Casimir bounds for spins 1 on an 11-site fragment of the square lattice

All 11 sites have spin s = 1. H = Σ J Sᵢ·Sⱼ over 14 bonds:
J = 1 on 1–4, 2–3, 2–5, 3–4, 3–6, 4–7, 5–6, 5–9, 6–7, 6–10, 7–11, 8–9, 9–10, 10–11
Bound E₀, the lowest of its 177,147 energies, by splitting H into solvable pieces.

Bounds are rounded outwards (lower ones down, upper ones up). Gaps, the slack and its shares come from the printed numbers.

If H is a sum of pieces, E₀ is at least the sum of their lowest eigenvalues. S(A) sums the spins on the sites A, so S(A)² = Σ s(s+1) + 2Σ Sᵢ·Sⱼ. Two such spins of sizes a and b, coupled to c (written a ⊗ b → c), have S(A)·S(B) = [c(c+1) − a(a+1) − b(b+1)]/2. Images are under the 4 symmetries generated by (1 8)(3 5)(4 9)(7 10) and (2 11)(3 7)(5 10).

Minimizing each bond, E₀ ≥ −14×1×(1 + 1) = −28. That would need S₆·S(3,5,7,10) = −4×2 = −8, below its minimum −5.

A star is a site with some of its neighbours. A linear program shares the couplings among stars:
  S₆·S(3,5,7,10) ≥ −1×(4 + 1) = −5
  S₄·S(1,3,7) ≥ −1×(3 + 1) = −4; likewise S₉·S(5,8,10)
  S₂·S(3,5) ≥ −1×(2 + 1) = −3; likewise S₁₁·S(7,10)
So E₀ ≥ −5 − 2×4 − 2×3 = −19. Bicliques such as S(2,6)·S(3,5) gain nothing.

Any state's mean energy bounds E₀ from above. A collinear state with 2, 4, 6, 9, 11 down satisfies every bond and gives −14×1 = −14. In a coupled state Sᵢ acts as gᵢS(A) (projection theorem), with g = 1 at first. Joining A to B adds the energy K times the product S(A)·S(B), where K = Σ J gᵢgⱼ over the bonds between them:
  Align S(1,3,7) to 3: g = 1/3.
  Align S(2,6) to 2: g = 1/2.
  S(1,3,7) with S₄, 3 ⊗ 1 → 2: product (6 − 12 − 2)/2 = −4, K = 3×1×(1/3) = 1, energy −4; g scales by (12 − 4)/6 = 4/3 and −1/3.
  S(1,3,4,7) with S₁₀, 2 ⊗ 1 → 3: product (12 − 6 − 2)/2 = 2, K = 0, energy 0; g scales by (6 + 2)/12 = 2/3 and 1/3.
  S(1,3,4,7,10) with S₁₁, 3 ⊗ 1 → 2: product (6 − 12 − 2)/2 = −4, K = 1×(8/27) + 1×(1/3) = 17/27, energy −68/27; g scales by (12 − 4)/6 = 4/3 and −1/3.
  S(1,3,4,7,10,11) with S₅, 2 ⊗ 1 → 3: product (12 − 6 − 2)/2 = 2, K = 0, energy 0; g scales by (6 + 2)/12 = 2/3 and 1/3.
  S(1,3,4,5,7,10,11) with S(2,6), 3 ⊗ 2 → 1: product (2 − 12 − 6)/2 = −8, K = 3×1×(64/243)×(1/2) + 2×1×(1/3)×(1/2) + 1×(8/27)×(1/2) = 71/81, energy −568/81; g scales by (12 − 8)/2 = 2 and −1.
  S(1…7,10,11) with S₈, 1 ⊗ 1 → 2: product (6 − 2 − 2)/2 = 1, K = 0, energy 0; g scales by 1/2 and 1/2.
  S(1…8,10,11) with S₉, 2 ⊗ 1 → 1: product (2 − 6 − 2)/2 = −3, K = 1×(1/3) + 1×(1/2) + 1×(8/27) = 61/54, energy −61/18.
So E₀ ≤ −4 − 68/27 − 568/81 − 61/18 = −2741/162, with S = 1.

method | certified E₀ | relative gap to −17.915
14 bonds | ≥ −28.000 | 56%
+ 37 stars | ≥ −19.000 | 6.1%
+ 4 bicliques | ≥ −19.000 | 6.1%
+ mixtures of S(A)², S(B)², S(A)·S(B) on pairs, ≤ 6 connected sites, stars or bicliques (0.2 s) | ≥ −19.000 | 6.1%
SDP, ⟨O†O⟩ ≥ 0 for O linear in the spins (20 moments, <0.1 s) | ≥ −28.001 | 56%
SDP, O quadratic (456 moments, 0.5 s) | ≥ −18.062 | 0.82%
collinear | ≤ −14.000 | 22%
coupled | ≤ −16.919 | 5.6%
matrix-product state (80 multiplets kept, S = 1, 1 s) | ≤ −17.915 | 0

Uncertified ⟨Sᵢ·Sⱼ⟩, averaged over images, in the matrix-product state (coupled state in brackets): −1.478 (−1.417) on 1–4, −1.386 (−1.226) on 2–3, −1.164 (−1.139) on 3–4, −1.189 (−1.156) on 3–6. The last split's slack, −17.915 + 19 = 1.085, divides among its pieces by how far their means in that state (from unrounded correlations) exceed their minima:
piece | mean | minimum | share with images
S₂·S(3,5) | −2.773 | −3 | 42%
S₄·S(1,3,7) | −3.806 | −4 | 36%
S₆·S(3,5,7,10) | −4.758 | −5 | 22%